Ground-state energy of a 1:2 mixture of vortices with Z = 1 and 3 in 2 dimensions

Classical vortices of the species P and Q, with charges Z = 1 and 3, fill a plane in the proportions 1:2. The pair energy is −Z_i Z_j ln r. A rigid background of charge density −1 neutralizes them, so a formula unit takes the area 7. Bound E₀, the infimum of the energy per formula unit PQ₂ over all periodic arrangements, with any cell.

Bounds are rounded outwards (lower ones down, upper ones up). Gaps and other differences come from the printed bounds.

Spread each charge over a disc of radius a. That can only lower the repulsions, and the smeared system's field energy is nonnegative. Undoing the self-energy and the change in the background's attraction leaves (Z²/2)(ln a − 1/4) − πZa²/4 per particle (Onsager, Lieb and Narnhofer). With one radius for all, the best area is ΣZ²/ΣZ = 19/7, so a = 0.9295 and E₀ ≥ −7.820 (bounds use the unrounded a). It's better to let each cover just the background that it neutralizes, which gives Z²(½ ln a − 3/8):
species | a | bound per particle | number
P | 0.56419 | −0.661183 | 1
Q | 0.97721 | −3.478765 | 2
The sum is E₀ ≥ −7.6188.

Neutral crystals can coexist as thick slabs, and their energies add. The table gives Ewald energies per particle. It has the pure crystals and the best compounds tried (overall or for this composition), whose free parameters are tuned within a range.
formula | structure type | if unmixed | change | value, at most
P | triangular | – | – | −0.6605587
Q | triangular | – | – | −3.4731507
PQ | checkerboard | −2.0668547 | 0.0035 | −2.0633247
PQ₂ | double rows (b/a = 3.78) | −2.5356200 | 0.0037 | −2.5319360
PQ₂ | snub square | −2.5356200 | 0.0090 | −2.5266473
PQ₂ | centred honeycomb | −2.5356200 | 0.060 | −2.4757794
P₂Q | double rows (b/a = 2.75) | −1.5980894 | −0.00034 | −1.5984320
P₄Q | squares in squares | −1.2230771 | 0.0028 | −1.2203009
The lowest combination with the right composition is (3/2) Q + (1/2) P₂Q, with E ≤ −7.60737. Here P₂Q is c2mm with a = 1.907 and b/a = 2.75, P at (0, 0.289), Q at (0, 0). This state is 0.01143 above the better smearing bound. Overlaps account (from unrounded values) for 1.5% (P–P), 2.2% (P–Q) and 9.4% (Q–Q), and field energy for the rest.

More generally, replace each pair energy by a smooth h_ij(r) that is no larger. If the matrix of Fourier transforms ĥ_ij(k) is positive semidefinite, the sum of h over all pairs and self-pairs is a sum of squares over k, so keeping k = 0 alone gives E₀ ≥ [Σ n_i n_j ∫(h_ij − v_ij)/7 − Σ n_i h_ii(0)]/2, where n = 1, 2 and v_ij is the true pair energy. A semidefinite program takes h_ij as a Gaussian-smoothed pair energy plus a polynomial in r² times a Gaussian, and interval arithmetic verifies it. Its dual is the relaxed optimum, a set of neighbour shells (uncertified, and counted only above 0.02 neighbours) that no crystal need have. The uniform discs aren't among these functions, which is why a low degree can do worse. The table has the nearest shell of each kind of pair. Gaps are relative to ΣZ² = 19, the coupling of a formula unit.
method | P around P | Q around P | Q around Q | lower bound | gap | seconds (per Gaussian width)
one radius | – | – | – | −7.820 | 1.1% | –
own radii | – | – | – | −7.6188 | 0.060% | –
degree 3 | 5.25 at 1.12 | 1.49 at 1.51 | 6.21 at 1.90 | −7.6365 | 0.15% | 0.2
degree 7 | 1.26 at 1.07 | 3.66 at 1.47 | 4.89 at 1.87 | −7.61221 | 0.025% | 0.3
degree 15 | 0.55 at 1.06 | 4.11 at 1.47 | 4.67 at 1.87 | −7.61001 | 0.014% | 0.5
degree 25 | 0.57 at 1.06 | 4.09 at 1.47 | 4.67 at 1.87 | −7.60998 | 0.014% | 1.2
So −7.60998 ≤ E₀ ≤ −7.60737. For comparison, Q has 6 Q around Q at 1.86; P₂Q has 2 P around P at 1.04, 2 Q around P at 1.46 and 2 Q around Q at 1.91.

Do the species mix? For one species with Z = 1 at density 1, the same method proves an energy ε of at least −0.6605588 per particle. By scaling, a fully separated state, whatever its crystals, has E ≥ Σ n Z²(ε + ¼ ln Z) ≥ −7.60687, and the pure crystals above give E ≤ −7.60686. The combination above is lower, so mixing saves between 0.0005 and 0.00312 per formula unit.